Bounds from the relative motion of a pair: 9 bosons in a 2D trap at coupling 2

In the 2D continuum and in oscillator units, 9 bosons have H = Σ (pᵢ² + rᵢ²)/2 + Σ 2/rᵢⱼ, with 36 pairs. Bound the lowest energy E.

Final and intermediate bounds are rounded outwards (lower ones down, upper ones up), with their coefficients rounded in the safe direction. Gaps come from the printed bounds.

1. Hall and Post's identity. Σ pᵢ² = ((Σ pᵢ)² + Σ (pᵢ − pⱼ)²)/9, and the same holds for positions. So H is the centre of mass, at 1, plus 2/9 of a sum over pairs of h = −∇² + r²/4 + 9/r.

2. The pair. If φu > 0 and Q = r(h − ε)(φu)/φ ≥ 0, then h ≥ ε at that angular momentum, by Barta's inequality. The polynomial u is the series solution of Q = 0, cut off and rounded down.
ε = 5.5, φ = exp(−0.1r²): Q = −ru″ − (1 − 0.4r²)u′ + (9 − 5.1r + 0.21r³)u.
Then u = 1 + 9r gives Q ≥ 75.9r − 42.3r² + 0.21r³ + 1.89r⁴ ≥ r(r − 2.7)²(10.4 + 1.89r), term by term.
ε = 5.74, φ = exp(−0.165r²): Q = −ru″ − (1 − 0.66r²)u′ + (9 − 5.08r + 0.1411r³)u.
Then u = 1 + 9r + 18.9r² gives Q ≥ 0.32r + 130.3r² − 70.93r³ + 1.269r⁴ + 2.666r⁵ ≥ r²(r − 2.824)²(16.326 + 2.666r), term by term.
ε = 5.89, φ = exp(−0.205r²): Q = −ru″ − (1 − 0.82r²)u′ + (9 − 5.07r + 0.0819r³)u.
Then u = 1 + 9r + 18.9r² + 14.6r³ gives Q ≥ 0.33r + 0.45r² + 66.65r³ − 37.37r⁴ + 1.547r⁵ + 1.195r⁶ ≥ r³(r − 2.83)²(8.310 + 1.195r), term by term.
ε = 5.981, φ = exp(−0.235r²): Q = −ru″ − (1 − 0.94r²)u′ + (9 − 5.041r + 0.0291r³)u.
Then u = 1 + 9r + 18.98r² + 14.87r³ + 4.616r⁴ gives Q ≥ 0.039r + 0.081r² + 0.00732r³ + 8.7796r⁴ − 5.3608r⁵ + 0.43271r⁶ + 0.13432r⁷ ≥ r⁴(r − 2.73)²(1.166 + 0.13432r), term by term.
The first polynomial gives E ≥ 1 + 8·5.5 = 45, and the last E ≥ 1 + 8·5.981 ≥ 48.84.

3. A tangent instead. 1/r is convex in r², so 1/r ≥ 3/(2d) − r²/(2d³) for any d > 0, which leaves a solvable oscillator. The sum of rᵢⱼ² is the particle number times the sum of squared distances from the centre of mass, so only the relative modes soften, to a frequency Ω. Here Ω² = 1 − 18/d³ and the constant is 108/d. Filling shells, the relative modes give at least 8Ω. At and near the optimized d:
d = 2.7: Ω = √(1 − 18/2.7³) ≥ 0.2924 and E ≥ 1 + 8·0.2924 + 108/2.7 ≥ 43.33
d = 3.4: Ω = √(1 − 18/3.4³) ≥ 0.7362 and E ≥ 1 + 8·0.7362 + 108/3.4 ≥ 38.65

4. A trial state. With all 9 in exp(−r²/2), the relative motion has the oscillator energy 8, half of it kinetic, and Σ⟨1/rᵢⱼ⟩ = 36·√(π/2) ≤ 45.120.

5. The upper bound. Stretching only the relative coordinates by t gives ⟨H⟩ ≤ 1 + 4/t² + 4t² + 90.24/t. At t = 2.3, E ≤ 62.16.

Result: 48.84 ≤ E ≤ 62.16. Relative to the trial energy's rise above the free level, 62.16 − 9 = 53.16, the gaps are 32.3% (first polynomial), 25.1% (last polynomial) and 35.4% (tangent). The pair's numerical solution, which guided each ε, would raise 48.84 to 49.06 (uncertified).

Second case. 9 bosons have H = Σ (pᵢ² + rᵢ²)/2 + Σ 3.3/rᵢⱼ, with 36 pairs.

1. Hall and Post's identity. Σ pᵢ² = ((Σ pᵢ)² + Σ (pᵢ − pⱼ)²)/9, and the same holds for positions. So H is the centre of mass, at 1, plus 2/9 of a sum over pairs of h = −∇² + r²/4 + 14.85/r.

2. The pair.
ε = 7.3, φ = exp(−0.05r²): Q = −ru″ − (1 − 0.2r²)u′ + (14.85 − 7.1r + 0.24r³)u.
Then u = 1 + 14r gives Q ≥ 0.85 + 200r − 96.6r² + 0.24r³ + 3.36r⁴ ≥ r(r − 3.08)²(20.93 + 3.36r), term by term.
ε = 7.6, φ = exp(−0.115r²): Q = −ru″ − (1 − 0.46r²)u′ + (14.85 − 7.14r + 0.1971r³)u.
Then u = 1 + 14r + 50r² gives Q ≥ 0.85 + 0.76r + 648r² − 311r³ + 2.75r⁴ + 9.85r⁵ ≥ r²(r − 3.153)²(64.864 + 9.85r), term by term.
ε = 7.76, φ = exp(−0.155r²): Q = −ru″ − (1 − 0.62r²)u′ + (14.85 − 7.14r + 0.1539r³)u.
Then u = 1 + 14r + 50r² + 72r³ gives Q ≥ 0.85 + 0.76r + 3.22r² + 774r³ − 379r⁴ + 7.69r⁵ + 11.0r⁶ ≥ r³(r − 3.164)²(77.298 + 11.0r), term by term.
ε = 7.92, φ = exp(−0.195r²): Q = −ru″ − (1 − 0.78r²)u′ + (14.85 − 7.14r + 0.0979r³)u.
Then u = 1 + 14.8r + 53.1r² + 77.1r³ + 53.0r⁴ gives Q ≥ 0.05 + 0.24r + 0.507r² + 0.7349r³ + 418.4r⁴ − 207.9r⁵ + 7.548r⁶ + 5.188r⁷ ≥ r⁴(r − 3.202)²(40.771 + 5.188r), term by term.
The first polynomial gives E ≥ 1 + 8·7.3 = 59.4, and the last E ≥ 1 + 8·7.92 = 64.36.

3. A tangent instead. Here Ω² = 1 − 29.7/d³ and the constant is 178.2/d. Filling shells, the relative modes give at least 8Ω. At and near the optimized d:
d = 3.14: Ω = √(1 − 29.7/3.14³) ≥ 0.2016 and E ≥ 1 + 8·0.2016 + 178.2/3.14 ≥ 59.36
d = 3.9: Ω = √(1 − 29.7/3.9³) ≥ 0.7066 and E ≥ 1 + 8·0.7066 + 178.2/3.9 ≥ 52.34

4. A trial state. As in the last case.

5. The upper bound. Stretching only the relative coordinates by t gives ⟨H⟩ ≤ 1 + 4/t² + 4t² + 148.90/t. At t = 2.67, E ≤ 85.85.

Result: 64.36 ≤ E ≤ 85.85. Relative to the trial energy's rise above the free level, 85.85 − 9 = 76.85, the gaps are 34.4% (first polynomial), 28.0% (last polynomial) and 34.5% (tangent). The pair's numerical solution would raise 64.36 to 65.42 (uncertified).

Third case. 9 bosons have H = Σ (pᵢ² + rᵢ²)/2 + Σ 5/rᵢⱼ, with 36 pairs.

1. Hall and Post's identity. Σ pᵢ² = ((Σ pᵢ)² + Σ (pᵢ − pⱼ)²)/9, and the same holds for positions. So H is the centre of mass, at 1, plus 2/9 of a sum over pairs of h = −∇² + r²/4 + 45/(2r).

2. The pair.
ε = 9.6, φ = exp(−0.05r²): Q = −ru″ − (1 − 0.2r²)u′ + (22.5 − 9.4r + 0.24r³)u.
Then u = 1 + 22r gives Q ≥ 0.5 + 485r − 203r² + 0.24r³ + 5.28r⁴ ≥ r(r − 3.57)²(37.93 + 5.28r), term by term.
ε = 9.9, φ = exp(−0.125r²): Q = −ru″ − (1 − 0.5r²)u′ + (22.5 − 9.4r + 0.1875r³)u.
Then u = 1 + 22r + 120r² + 270r³ gives Q ≥ 0.5 + 5.6r + 74.2r² + 5060r³ − 2130r⁴ + 22.5r⁵ + 50.6r⁶ ≥ r³(r − 3.61)²(387.8 + 50.6r), term by term.
ε = 10.05, φ = exp(−0.165r²): Q = −ru″ − (1 − 0.66r²)u′ + (22.5 − 9.39r + 0.1411r³)u.
Then u = 1 + 22r + 120r² + 270r³ + 310r⁴ gives Q ≥ 0.5 + 5.61r + 77.9r² + 146r³ + 4970r⁴ − 2080r⁵ + 38.0r⁶ + 43.7r⁷ ≥ r⁴(r − 3.704)²(361.72 + 43.7r), term by term.
ε = 10.27, φ = exp(−0.215r²): Q = −ru″ − (1 − 0.86r²)u′ + (22.5 − 9.41r + 0.0651r³)u.
Then u = 1 + 22.5r + 124r² + 288r³ + 345r⁴ + 231r⁵ + 87.3r⁶ gives Q ≥ 0.84r + 5.625r² + 6.505r³ + 21.92r⁴ + 3.122r⁵ + 802.5r⁶ − 348.6r⁷ + 15.03r⁸ + 5.683r⁹ ≥ r⁶(r − 3.73)²(57.42 + 5.683r), term by term.
The first polynomial gives E ≥ 1 + 8·9.6 = 77.8, and the last E ≥ 1 + 8·10.27 = 83.16.

3. A tangent instead. Here Ω² = 1 − 45/d³ and the constant is 270/d. Filling shells, the relative modes give at least 8Ω. At and near the optimized d:
d = 3.59: Ω = √(1 − 45/3.59³) ≥ 0.1655 and E ≥ 1 + 8·0.1655 + 270/3.59 ≥ 77.53
d = 4.5: Ω = √(1 − 45/4.5³) ≥ 0.7114 and E ≥ 1 + 8·0.7114 + 270/4.5 ≥ 66.69

4. A trial state. As in the last case.

5. The upper bound. Stretching only the relative coordinates by t gives ⟨H⟩ ≤ 1 + 4/t² + 4t² + 225.6/t. At t = 3.06, E ≤ 112.61.

Result: 83.16 ≤ E ≤ 112.61. Relative to the trial energy's rise above the free level, 112.61 − 9 = 103.61, the gaps are 33.6% (first polynomial), 28.4% (last polynomial) and 33.9% (tangent). The pair's numerical solution would raise 83.16 to 83.80 (uncertified).